Density-matrix bounds for the silylperoxy radical (H₃SiOO) as the O1–O2 bond stretches, (9e, 7o)

The model geometry is Cs, with these bond lengths in Å: O1–O2 1.32; Si–O2 1.74; Si–H1 1.48; Si–H2, Si–H3 1.48. Angles: O1–O2–Si 108°, H1–Si–O2 104°, H2–Si–O2 108°. Dihedrals: H2–Si–O2–O1 −61°, H1–Si–O2–O1 180°. From there O1–O2 is set to r = 1.1, 1.32, 1.6, 1.9 and 2.2 Å, the pieces moving rigidly. At each point H is the Coulomb Hamiltonian of 9 electrons in the 7 natural orbitals of a ²A″ CASSCF/cc-pVDZ solution, with 12 inner orbitals (9 a′, 3 a″) kept full. This finite model is defined by its integrals in double precision, and its lower bounds say nothing about the continuum.

Orbitals at 1.32 Å (Cs labels; main atomic weights):
1 (a′): mainly s; O2 2s 56%, O1 2s 33%
2 (a′): mainly s; O1 2s 59%, O2 2s 22%
3 (a′): σ(Si–O2); O2 2p 73%, Si 3p 14%
4 (a′): σ(O1–O2); O1 2p 49%, O2 2p 48%
5 (a″): O1 2p
6 (a′): σ*(O1–O2); O1 2p 43%, O2 2p 40%
7 (a′): σ*(Si–O2); Si 3p 34%, Si 3s 16%, non-valence 29%

E(r) is H's lowest doublet eigenvalue, in millihartree (mEh) from −440.298 hartree. The correlation energy will mean its depth below Φ, the high-spin determinant of these orbitals with most weight in that state. How do the lower bounds hold up along this path, and what do they prove about its shape?

Energy bounds are rounded outwards (lower ones down, upper ones up). The gaps and percentages that follow come from the printed numbers.

⟨H⟩ is linear in the one- and two-electron density matrices (the moments), so its minimum under conditions that every state obeys is a lower bound, here certified in interval arithmetic. The minimizing moments are called the optimum. With annihilators a, occupations n = a†a and their total N, ⟨B†B⟩ ≥ 0 for any linear combination B of monomials aa (D), a†a† (Q) or a†a (G). For aaa (T1) or a†aa (T2), the three-electron terms cancel in ⟨B†B + BB†⟩ ≥ 0. With S_z = S = 1/2, the sum rules are ⟨X(N↑ − 5)⟩ = ⟨X(N↓ − 4)⟩ = ⟨XS₊⟩ = 0 for X = 1 or a†a.

Full CI gives the trial state Ψ (²A″), which is numerically exact, so the gaps below are the lower bounds' own slack.
r | natural occupations | weight of Φ | correlation energy | E ≤
1.1 Å | 2.00 2.00 1.99 1.98 1.00 0.02 0.02 | 0.98 | 48.3 | 20.063
1.32 Å | 2.00 2.00 1.98 1.96 1.00 0.04 0.02 | 0.97 | 66.0 | −65.940
1.6 Å | 2.00 2.00 1.98 1.87 1.00 0.14 0.02 | 0.92 | 98.2 | −59.540
1.9 Å | 2.00 2.00 1.98 1.65 1.00 0.35 0.02 | 0.79 | 148 | −37.547
2.2 Å | 2.00 2.00 1.98 1.39 1.00 0.61 0.02 | 0.62 | 207 | −26.487

Lower bounds, with each gap as a share of the correlation energy:
r | DQ | DQG | DQG+T1 | DQG+T1+T2
1.1 Å | −74.0 (195%) | 17.96 (4.4%) | 19.176 (1.8%) | 20.033 (0.062%)
1.32 Å | −224.4 (240%) | −68.88 (4.5%) | −67.367 (2.2%) | −66.009 (0.10%)
1.6 Å | −384 (330%) | −63.67 (4.2%) | −61.60 (2.1%) | −59.636 (0.098%)
1.9 Å | −495 (309%) | −41.73 (2.8%) | −39.62 (1.4%) | −37.638 (0.061%)
2.2 Å | −561 (258%) | −29.78 (1.6%) | −27.895 (0.68%) | −26.538 (0.025%)
mean seconds | 0.9 | 1.8 | 3.2 | 23

Next is the DQG optimum, uncertified. An eigenvalue is the least value of a condition's mean square over B with coefficients of norm 1 (– if above −10⁻⁵).
r | DQG gap | largest difference from Ψ's occupations | T1 eigenvalue | T2 eigenvalue | gap closed by T1
1.1 Å | 2.103 | 0.0015 | −0.0016 | −0.0025 | 58%
1.32 Å | 2.94 | 0.0023 | −0.0023 | −0.0038 | 51%
1.6 Å | 4.13 | 0.0044 | −0.0034 | −0.0060 | 50%
1.9 Å | 4.183 | 0.0047 | −0.0041 | −0.0065 | 50%
2.2 Å | 3.293 | 0.010 | −0.0047 | −0.0074 | 57%

At 1.32 Å, Ψ has the leading weights |2222100⟩ 0.968, |2220120⟩ 0.017, |2202102⟩ 0.0072 (digits are occupations of that point's natural orbitals, in order). The DQG optimum violates T2, for example on orbitals 3 [σ(Si–O2)], 6 [σ*(O1–O2)] and 7 [σ*(Si–O2)]. Take B₁ = a†₆↑a₇↓a₃↑ and B₂ = a†₆↓a₇↓a₃↓ (braces are anticommutators).
rounded mean of | Ψ | DQG
{B₁†, B₁} = n₃↑(1−n₆↑)n₇↓ + (1−n₃↑)n₆↑(1−n₇↓) = n₆↑ − n₃↑n₆↑ + n₃↑n₇↓ − n₆↑n₇↓ | 0.0019 | 0.0003
{B₂†, B₂} = n₃↓(1−n₆↓)n₇↓ + (1−n₃↓)n₆↓(1−n₇↓) | 0.0007 | 0.0003
{B₁†, B₂} = −[n₇↓ + (1−n₇↓)]a†₃↑a†₆↓a₆↑a₃↓ = −a†₃↑a†₆↓a₆↑a₃↓ | −0.0006 | −0.0014
In the last column the cross term's size exceeds the Cauchy–Schwarz limit √(0.0003×0.0003) = 0.0003. For B = B₁ + B₂, ⟨B†B + BB†⟩ = 0.0003 + 0.0003 − 2×0.0014 = −0.0022, against 0.0014 in Ψ. Alone, this 2×2 block gives E ≥ −68.86, closing 0.7% of the gap.

That optimum also violates T1, for example on orbitals 3 [σ(Si–O2)], 4 [σ(O1–O2)], 6 [σ*(O1–O2)] and 7 [σ*(Si–O2)]. Take B₁ = a₆↓a₃↓a₃↑ and B₂ = a₇↓a₄↓a₃↑.
rounded mean of | Ψ | DQG
{B₁†, B₁} = n₃↑n₃↓n₆↓ + (1−n₃↑)(1−n₃↓)(1−n₆↓) = 1 − n₃↑ − n₃↓ − n₆↓ + n₃↑n₃↓ + n₃↑n₆↓ + n₃↓n₆↓ | 0.0252 | 0.0235
{B₂†, B₂} = n₃↑n₄↓n₇↓ + (1−n₃↑)(1−n₄↓)(1−n₇↓) | 0.0032 | 0.0026
{B₁†, B₂} = [n₃↑ + (1−n₃↑)]a†₃↓a†₆↓a₇↓a₄↓ = a†₃↓a†₆↓a₇↓a₄↓ | −0.0083 | −0.0092
In the last column the cross term's size exceeds the Cauchy–Schwarz limit √(0.0235×0.0026) = 0.0078. For B = B₁ + 2B₂, ⟨B†B + BB†⟩ = 0.0235 + 4×0.0026 − 4×0.0092 = −0.0029, against 0.0048 in Ψ. Alone, this 2×2 block gains next to nothing.

At 1.9 Å, where the DQG gap is largest in mEh, Ψ has the leading weights |2222100⟩ 0.788, |2220120⟩ 0.144, |2221110⟩ 0.054. The DQG optimum violates T1, for example on orbitals 3 [σ(Si–O2)], 4 [σ(O1–O2)], 6 [σ*(O1–O2)] and 7 [σ*(Si–O2)]. Take B₁ = a₇↓a₇↑a₆↑ and B₂ = a₇↑a₄↓a₃↑.
rounded mean of | Ψ | DQG
{B₁†, B₁} = n₆↑n₇↑n₇↓ + (1−n₆↑)(1−n₇↑)(1−n₇↓) = 1 − n₆↑ − n₇↑ − n₇↓ + n₆↑n₇↑ + n₆↑n₇↓ + n₇↑n₇↓ | 0.7997 | 0.8037
{B₂†, B₂} = n₃↑n₄↓n₇↑ + (1−n₃↑)(1−n₄↓)(1−n₇↑) | 0.0007 | −0.0001
{B₁†, B₂} = −[n₇↑ + (1−n₇↑)]a†₆↑a†₇↓a₄↓a₃↑ = −a†₆↑a†₇↓a₄↓a₃↑ | 0.0170 | 0.0291
The last column's −0.0001 for B₂ is already impossible, and the cross term makes it worse. For B = B₁ − 17B₂, ⟨B†B + BB†⟩ = 0.8037 − 289×0.0001 − 34×0.0291 = −0.2146, against 0.4240 in Ψ. Alone, this 2×2 block gives E ≥ −41.68, closing 1.2% of the gap.

That optimum also violates T2, for example on orbitals 3 [σ(Si–O2)], 6 [σ*(O1–O2)] and 7 [σ*(Si–O2)]. Take B₁ = a†₆↑a₇↓a₃↑ and B₂ = a†₆↓a₇↓a₃↓.
rounded mean of | Ψ | DQG
{B₁†, B₁} = n₃↑(1−n₆↑)n₇↓ + (1−n₃↑)n₆↑(1−n₇↓) = n₆↑ − n₃↑n₆↑ + n₃↑n₇↓ − n₆↑n₇↓ | 0.0009 | 0.0005
{B₂†, B₂} = n₃↓(1−n₆↓)n₇↓ + (1−n₃↓)n₆↓(1−n₇↓) | 0.0009 | 0.0004
{B₁†, B₂} = −[n₇↓ + (1−n₇↓)]a†₃↑a†₆↓a₆↑a₃↓ = −a†₃↑a†₆↓a₆↑a₃↓ | −0.0005 | −0.0014
In the last column the cross term's size exceeds the Cauchy–Schwarz limit √(0.0005×0.0004) = 0.0004. For B = B₁ + B₂, ⟨B†B + BB†⟩ = 0.0005 + 0.0004 − 2×0.0014 = −0.0019, against 0.0008 in Ψ. Alone, this 2×2 block gives E ≥ −41.71, closing 0.5% of the gap.

At 2.2 Å, Ψ has the leading weights |2222100⟩ 0.615, |2220120⟩ 0.231, |2221110⟩ 0.142. The DQG optimum violates T2, for example on orbitals 3 [σ(Si–O2)], 4 [σ(O1–O2)], 6 [σ*(O1–O2)] and 7 [σ*(Si–O2)]. Take B₁ = a†₄↓a₇↓a₇↑ and B₂ = a†₆↓a₇↓a₃↑.
rounded mean of | Ψ | DQG
{B₁†, B₁} = (1−n₄↓)n₇↑n₇↓ + n₄↓(1−n₇↑)(1−n₇↓) = n₄↓ − n₄↓n₇↑ − n₄↓n₇↓ + n₇↑n₇↓ | 0.6430 | 0.6503
{B₂†, B₂} = n₃↑(1−n₆↓)n₇↓ + (1−n₃↑)n₆↓(1−n₇↓) | 0.0015 | 0.0002
{B₁†, B₂} = [n₇↓ + (1−n₇↓)]a†₆↓a†₇↑a₄↓a₃↑ = a†₆↓a†₇↑a₄↓a₃↑ | 0.0210 | 0.0314
In the last column the cross term's size exceeds the Cauchy–Schwarz limit √(0.6503×0.0002) = 0.0114. For B = B₁ − 14B₂, ⟨B†B + BB†⟩ = 0.6503 + 196×0.0002 − 28×0.0314 = −0.1897, against 0.3490 in Ψ. Alone, this 2×2 block gains next to nothing.

One point's lower bound and another's upper bound enclose E(2.2 Å) − E(1.32 Å), which the trial energies put at 39.453.
conditions | at least | at most | width over that
DQG | −29.78 − (−65.940) = 36.16 | −26.487 − (−68.88) = 42.393 | 16%
DQG+T1 | −27.895 − (−65.940) = 38.045 | −26.487 − (−67.367) = 40.88 | 7.2%
DQG+T1+T2 | −26.538 − (−65.940) = 39.402 | −26.487 − (−66.009) = 39.522 | 0.30%
DQG proves that 1.32 Å is the lowest of these points in this orbital space, whereas DQ cannot rule out 1.1 Å, 1.6 Å, 1.9 Å or 2.2 Å.